Choosing moments to bound the energy of thiazole in the Hubbard model

The molecule is C₃H₃NS, with the SMILES c1cscn1. Its five heavy atoms, numbered in that order, have one π orbital each, and the five bonds are 1–2–3–4–5 and 1–5. The Hamiltonian is H = −t Σ hᵢⱼ + Σ εᵢnᵢ + U Σ nᵢ↑nᵢ↓, where hᵢⱼ = Σσ (c†ᵢσ cⱼσ + h.c.) hops along a bond. Here t = 1 and U = 4, so energies are in units of t. The site energy εᵢ is −3 on sulfur 3, −0.5 on nitrogen 5, and 0 elsewhere.

E₀ is the lowest energy of this finite lattice model with six π electrons. Which of 10 families of constraints raise a lower bound on it most?

Bounds are rounded outwards (lower ones down, upper ones up). Unless stated otherwise, gaps and percentages come from the printed numbers.

The Hückel levels are −3.625, −1.613, −0.677, 0.947 and 1.467, so six free electrons close a shell below a gap of 1.624, at a total of −11.83. With the interaction, the best determinant found, which breaks spin symmetry with |n↑ − n↓| up to 0.75, gives E₀ ≤ −4.64982, and a numerical eigenvector of spin 0 over 100 determinants gives E₀ ≤ −5.32123. Their difference, 0.67141, serves as the correlation energy.

A ground state makes the matrix ⟨A†B⟩ positive semidefinite for A, B in any list of operators, and has ⟨A†(Σnᵢ − 6)⟩ = 0, so the least ⟨H⟩ under these conditions is a lower bound. The first list has 1, cᵢσ, nᵢ, nᵢ↑nᵢ↓, cᵢ↑cᵢ↓, the spins Sᵢ and their adjoints. Averaging over spin rotations leaves 80 unknown moments, and the bound is −7.80460. No state has the optimal moments found. They make atom 2 empty, single and double with probabilities p₀ = 0.000, p₁ = 1.000 and p₂ = 0.000, for which Cauchy–Schwarz limits √(⟨h₁₂⟩² + ⟨h₂₃⟩²) to √(8p₁)(√p₀ + √p₂) = 0.00, yet they have √(1.613² + 0.757²) = 1.78.

At atom 1 the equations of motion are
  [c₁↑, H] = −c₂↑ − c₅↑ + 4n₁↓c₁↑,
  [n₁↓c₁↑, H] = 4n₁↓c₁↑ − (n₁↓c₂↑ − S⁻₁c₂↓ + c†₂↓c₁↑c₁↓) − (n₁↓c₅↑ − S⁻₁c₅↓ + c†₅↓c₁↑c₁↓).
They suggest some of these 10 candidates, each taken together with adjoints, spin-rotated images and i ↔ j:
- Hubbard operators: nᵢ↓cᵢ↑ on the 5 atoms
- bond hops: c†ᵢσ cⱼσ′ on the 5 bonds
- spin-dressed electrons: Sᶻᵢcⱼ↑ + S⁻ᵢcⱼ↓ on the 5 bonds
- charge-dressed electrons: nᵢcⱼ↑ on the 5 bonds
- pair-dressed holes: c†ⱼ↓cᵢ↑cᵢ↓ on the 5 bonds
- spin-3/2 operators: S⁺ᵢcⱼ↓ on the 5 bonds
- exchange operators: Sᵢ·Sⱼ on the 5 bonds
- distant spin dressings: Sᶻᵢcₖ↑ + S⁻ᵢcₖ↓ on the 5 pairs i, k two bonds apart
- two-site density matrices: ρ ⪰ 0 on the 5 bonds
- three-site density matrices: ρ ⪰ 0 on the 5 connected triples

Each round tries every candidate left. The table gives the share of the remaining gap that it closes, and the best is kept. A row ends when its family is kept. We stop after six rounds. Figures for sets whose bounds aren't printed use unrounded values.

candidate | round 1 | round 2 | round 3 | round 4 | round 5 | round 6
Hubbard operators | 89% | 67%
bond hops | 86% | 35% | 10% | 0% | 1% | 4%
spin-dressed electrons | 0% | 43% | 49%
charge-dressed electrons | 59% | 5% | 21% | 28% | 37%
pair-dressed holes | 60% | 6% | 20% | 33% | 32% | 56%
spin-3/2 operators | 0% | 21% | 0% | 0% | 1% | 3%
exchange operators | 0% | 0% | 0% | 0% | 0.3% | 1%
distant spin dressings | 0% | 1% | 8% | 43%
two-site density matrices | 47% | 0% | 0% | 0% | 0% | 0%
three-site density matrices | 96%

round | added | moments | largest block | seconds for the kept set | E₀ ≥ | gap/correlation energy
1 | three-site density matrices | 450 | 10 | 0.8 | −5.42083 | 15%
2 | Hubbard operators | 450 | 10 | 0.8 | −5.35454 | 5.0%
3 | spin-dressed electrons | 490 | 20 | 0.6 | −5.33820 | 2.5%
4 | distant spin dressings | 585 | 30 | 1.6 | −5.33097 | 1.5%
5 | charge-dressed electrons | 685 | 40 | 1.5 | −5.32733 | 0.91%
6 | pair-dressed holes | 825 | 50 | 1.8 | −5.32390 | 0.40%

The spin-dressed electrons work together with the three-site density matrices: they raise the bound by under 0.001 in round 1, but by 0.042 in round 2. Once the three-site density matrices are in, the gain from Hubbard operators falls from 2.200 to 0.06629. Leaving one family out of the final set multiplies its gap by 4.4 (three-site density matrices), 7.0 (Hubbard operators), 3.9 (spin-dressed electrons), 2.0 (distant spin dressings), 2.5 (charge-dressed electrons) and 2.3 (pair-dressed holes).

Here are some uncertified moments of the optima found, beside the trial state's.

moment | round 1 | round 2 | round 6 | trial state
⟨n₁⟩ | 1.058 | 1.052 | 1.055 | 1.055
⟨n₂⟩ | 1.053 | 1.050 | 1.050 | 1.050
⟨n₃⟩ | 1.728 | 1.742 | 1.739 | 1.739
⟨n₄⟩ | 1.033 | 1.031 | 1.031 | 1.030
⟨n₅⟩ | 1.129 | 1.124 | 1.126 | 1.126
⟨n₁↑n₁↓⟩ | 0.154 | 0.147 | 0.150 | 0.150
⟨n₂↑n₂↓⟩ | 0.147 | 0.141 | 0.143 | 0.143
⟨n₃↑n₃↓⟩ | 0.734 | 0.749 | 0.746 | 0.747
⟨n₄↑n₄↓⟩ | 0.138 | 0.134 | 0.135 | 0.135
⟨n₅↑n₅↓⟩ | 0.200 | 0.195 | 0.197 | 0.197
⟨h₁₂⟩ | 1.326 | 1.274 | 1.284 | 1.286
⟨h₁₅⟩ | 0.944 | 0.921 | 0.909 | 0.908
⟨h₂₃⟩ | 0.776 | 0.765 | 0.760 | 0.759
⟨h₃₄⟩ | 0.799 | 0.795 | 0.791 | 0.790
⟨h₄₅⟩ | 1.320 | 1.273 | 1.282 | 1.284
⟨S₁·S₂⟩ | −0.438 | −0.428 | −0.425 | −0.426
⟨S₁·S₅⟩ | −0.218 | −0.207 | −0.205 | −0.204
⟨S₂·S₃⟩ | −0.072 | −0.067 | −0.074 | −0.074
⟨S₃·S₄⟩ | −0.077 | −0.075 | −0.081 | −0.081

The mean occupations per one-electron orbital, each rounded on its own, are:

level | round 1 | round 2 | round 6 | trial state
−3.625 | 1.952 | 1.967 | 1.963 | 1.963
−1.613 | 1.854 | 1.846 | 1.853 | 1.853
−0.677 | 1.833 | 1.770 | 1.764 | 1.765
0.947 | 0.264 | 0.235 | 0.237 | 0.235
1.467 | 0.097 | 0.182 | 0.183 | 0.183

With the multipliers checked in interval arithmetic, the families kept give −5.32390 ≤ E₀ ≤ −5.32123.